Zero-range trimers of one atom each of ¹³³Cs, ⁸⁸Sr and ⁸⁷Rb

One atom each of ¹³³Cs, ⁸⁸Sr and ⁸⁷Rb are at rest in the continuum, with orbital angular momentum L = 0. Units are such that ħ²/2m = 87/133, 87/88 and 1. The ¹³³Cs–⁸⁸Sr, ¹³³Cs–⁸⁷Rb and ⁸⁸Sr–⁸⁷Rb pairs have zero-range s-wave forces, which act only while the third particle's wave number q is below Λ = 1. The scattering length is a₁ = −20, −200, −1000, ∞, 1000, 300 or 20 for the first, with a₂ = ∞ and a₃ = −300. Enclose the trimers' energies E = −B.

Bounds and ranges are rounded outwards (lower ends down, upper ends up), with λ and each entry of Schur's maximum rounded up. Percentage excesses come from the printed bounds.

Counting levels. Below the dimer threshold, the number of levels under −B equals the number of eigenvalues above 1 of the Skorniakov–Ter-Martirosian kernel K(q, q′) on 0 < q < Λ (Birman–Schwinger). With k = ħ²/2m, a pair ij and its spectator l have kinetic energy κp² + νq², where κ = kᵢ + kⱼ and ν = kₗ + kᵢkⱼ/κ, and d(q) is the pair's inverse scattering amplitude. Passing a particle k from a pair κ to a pair κ′ contributes w/(π sin φ) times the Legendre function Q₀(z) = artanh(1/z), where sin φ = k/√(κκ′) and w counts the exchanges:
¹³³Cs–⁸⁸Sr has κ ≈ 1.643 and ν ≈ 1.394, so d₁(q) = √(0.8484q² + 0.6087B) − 1/a₁;
¹³³Cs–⁸⁷Rb has κ = 220/133 and ν ≈ 1.384, so d₂(q) = √(0.8367q² + 0.6045B) − 1/a₂;
⁸⁸Sr–⁸⁷Rb has κ = 175/88 and ν ≈ 1.151, so d₃(q) = √(0.5789q² + (88/175)B) − 1/a₃;
w = 1 and sin φ ≈ 0.3968 give K₁₂ ≈ 0.8022 Q₀[((220/133)q² + 1.643q′² + B)/((174/133)qq′)]/√(d₁(q) d₂(q′));
w = 1 and sin φ ≈ 0.5470 give K₁₃ ≈ 0.5819 Q₀[((175/88)q² + 1.643q′² + B)/((87/44)qq′)]/√(d₁(q) d₃(q′));
w = 1 and sin φ ≈ 0.5514 give K₂₃ ≈ 0.5773 Q₀[((175/88)q² + (220/133)q′² + B)/(2qq′)]/√(d₂(q) d₃(q′)).
K is symmetric, and its other blocks vanish. These decimals are rounded, and everything is calculated from the unrounded κ, ν and sin φ.

Scale invariance. At B = 1/a = 0 and without the cut-off, each block multiplies q^(is − 1/2) by 2w sinh(φs)/[s sin 2φ cosh(πs/2)], with q measured in units of √κ. At s = 0 these form the matrix [0, 1.1203, 1.2639; 1.1203, 0, 1.2696; 1.2639, 1.2696, 0], whose top eigenvalue is at most λ = 2.438. It falls to 1 at s₀ ∈ [1.01357, 1.01358], so when every a is infinite there is an Efimov tower, with energy ratios tending to exp(2π/s₀) ≈ 492.3. Since Q₀ is positive and falls as B grows, Schur's test rules out levels below −B if d(q) ≥ λq√(ν/κ) for all q < Λ. Take a₁ = −20. The worst q is Λ, so B ≤ max of κ(λΛ√(ν/κ) + 1/a)² − νΛ², that is of 6.53, 6.85 and 5.67.

Sharper tests. A trace of K² or K⁴ below 1 also excludes levels. For two-sided bounds, K is interpolated at n Gauss points on each of about 5 panels (more at shallower depths). Analyticity bounds the error in the Hilbert–Schmidt norm by a δ ∝ 3⁻ⁿ, and no eigenvalue moves by more. For the lowest level:
test | B ≥ | B ≤ | its excess over the best lower bound | time
Schur's test | – | 6.85 | 14381% | <0.01 s
tr K² < 1 | – | 0.113 | 139% | 0.1 s
tr K⁴ < 1 | – | 0.0549 | 16% | 0.1 s
n = 7, δ ≈ 0.12 | 0.020 | 0.096 | 103% | 0.2 s
n = 10, δ ≈ 0.0044 | 0.0460 | 0.0487 | 3.0% | 0.2 s
n = 14, δ ≈ 5.5×10⁻⁵ | 0.047287 | 0.047320 | 0.035% | 0.2 s
n = 19, δ ≈ 2.3×10⁻⁷ | 0.04730352 | 0.04730379 | 0.00057% | 0.3 s
At that level K's largest eigenvalues in size are about 1.000, −0.553, −0.448, 0.209 and −0.119; all but the 1 are slack in the traces. The leading eigenvector is 32% ¹³³Cs–⁸⁸Sr, 33% ¹³³Cs–⁸⁷Rb and 35% ⁸⁸Sr–⁸⁷Rb. As the depth below threshold shrinks, the three highest eigenvalues rise (uncertified; the trace runs over all, unrounded):
depth | first | second | third | tr K²
5 | 0.0587 | 0.00034 | 2.6×10⁻⁶ | 0.005183
0.5 | 0.4319 | 0.0298 | 0.00229 | 0.2819
0.05 | 0.9884 | 0.2030 | 0.0414 | 1.536
0.005 | 1.361 | 0.4657 | 0.1497 | 3.162
0.0005 | 1.547 | 0.6941 | 0.2896 | 4.521
5×10⁻⁶ | 1.643 | 0.9123 | 0.5015 | 6.021
5×10⁻⁸ | 1.649 | 0.9423 | 0.5597 | 6.425

The spectrum, with n = 19 (14 for the last column) and up to five levels. Depths are measured from the threshold.
a₁ | threshold B | depths of the levels | any other is shallower than
−20 | 0 | [0.04730, 0.04731] | 1×10⁻⁹
−200 | 0 | [0.05522, 0.05523]; [4.588×10⁻⁵, 4.589×10⁻⁵] | 1×10⁻⁹
−1000 | 0 | [0.05600, 0.05601]; [7.283×10⁻⁵, 7.284×10⁻⁵] | 1×10⁻⁹
∞ | 0 | [0.05620, 0.05621]; [8.142×10⁻⁵, 8.143×10⁻⁵] | 1×10⁻⁹
1000 | 1.643×10⁻⁶ | [0.05639, 0.05640]; [8.925×10⁻⁵, 8.926×10⁻⁵] | 1×10⁻⁹
300 | 1.825×10⁻⁵ | [0.05684, 0.05685]; [9.874×10⁻⁵, 9.875×10⁻⁵] | 2×10⁻⁹
20 | 0.004107 | [0.06299, 0.06300] | 4×10⁻⁷